How strongly is ⁹Be⁺–²⁰Ne bound?

Let ρ = r/(2.5 Å) > 0 be the scaled separation in ⁹Be⁺–²⁰Ne, and u = 1/ρ. At rotational quantum number J, in cm⁻¹,

H = −B d²/dρ² + BJ(J + 1)u² + V, B = 0.4342, V = −448u⁴ − 1743u⁶ + 3269u⁸ − 1808u¹⁰ + 333u¹².

B belongs to the reduced mass 6.212 daltons. V was fitted to counterpoise-corrected CCSD(T) energies in a diffuse triple-zeta basis from 1.7 to 6.4 Å (rms error 3% of the depth), so its coefficients are not the true long-range constants. The rounded numbers define H, whose continuum starts at 0.

Bound the lowest energy E at J = 0, and find the highest J at which H has a negative eigenvalue. All claims are about this model, not about experiment.

Bounds, including the tabulated min U and any figure marked "at least" or "at most", are rounded outwards (lower ones down, upper ones up). The percentages below come from the printed numbers.

V is lowest at u = 1.0267 (r = 2.435 Å), so E ≥ −399.45. The harmonic quantum there is 81.92. For any W(u), H = B(−d/dρ + W)(d/dρ + W) + U at J = 0, with U = V − 0.4342(W² + u² dW/du), so E ≥ min U. The wall 333u¹² keeps U bounded below only if W has degree at most 6, with a top coefficient of at most 27.7 in size. With a constant and one power, the bounds and their slack (the distance to the best upper bound below, −360.372) are:

W | min U | slack/zero-point energy (39.1)
29.8 − 30u | −387 | 68%
29.3 − 29u² | −373 | 32%
20.4 − 19.1u³ | −373 | 32%
13 − 11.8u⁴ | −378 | 45%
9 − 7.7u⁵ | −382 | 55%
6 − 5u⁶ | −385 | 63%

The best of these has U ≈ −180.70 + 338.36u³ − 423.12u⁴ − 1901.40u⁶ + 3269.00u⁸ − 1808.00u¹⁰ + 333.00u¹², with minima −180.7 at u = 0, −372.9 at u = 1 and −369.1 at u = 1.4. Each row below adds the power for which the search found the highest bound (the time is for its last solution alone):

added | W | min U | slack | time
u⁶ | 29.03 − 32.1u³ + 3.94u⁶ | −366.1 | 15% | 200 ms
u | 8.5674 + 50.4766u − 70.3992u³ + 12.5355u⁶ | −360.48 | 0.28% | 700 ms
u⁵ | −15.9298 + 104.953u − 129.5203u³ + 51.964u⁵ − 10.2979u⁶ | −360.451 | 0.20% | 200 ms
u² | 28.6582 − 87.5334u + 307.5454u² − 325.931u³ + 105.9298u⁵ − 27.4995u⁶ | −360.444 | 0.18% | 200 ms
u⁴ | barely better | – | – | 200 ms

From above, ρ^84 exp(−85.1ρ) has ⟨uⁿ⟩ = 170.2ⁿ(168 − n)!/168!. Its kinetic energy is 18.8292 and ⟨V⟩ = −489.2135 − 2062.5547 + 4296.3657 − 2705.7443 + 581.9624, so E ≤ −360.355. With the same exponential, Ritz's method gives −360.358 with ρ^83 to ρ^86 and −360.372 with ρ^81 to ρ^90. The dissociation energy of ⁹Be⁺–²⁰Ne thus lies in [360.372, 360.444] cm⁻¹, at least 90.2% of the well's depth. The harmonic level, min V plus half the quantum or −358.49, is too high by at least 1.8.

Rotation unbinds the pair once 0.4342J(J + 1) + U/u² ≥ 0 everywhere. With W = 0, V/u² ≥ −431.74, which rules out J ≥ 32. With W = 29.78327u − 15.53895u² + 67.60031u³ − 170.20323u⁴ + 77.8352u⁵ + 0.67897u⁶,

U/u² ≈ −398.086 + 415.390u − 2389.298u² + 5609.910u³ − 8206.028u⁴ + 11022.609u⁵ − 13869.484u⁶ + 11464.533u⁷ − 4338.167u⁸ − 45.893u⁹ + 332.800u¹⁰ ≥ −401.717,

and 0.4342·30·31 = 403.806 rules out J ≥ 30. At J = 29, 60 powers of ρ give an energy of at most −18.3. So the last bound rotational level of ⁹Be⁺–²⁰Ne has J = 29.

Gaps and ratios use the printed bounds unless stated. Intermediate decimals and uncertified values are each rounded from full precision. The final lower bound is that of the W with 6 adjustable terms.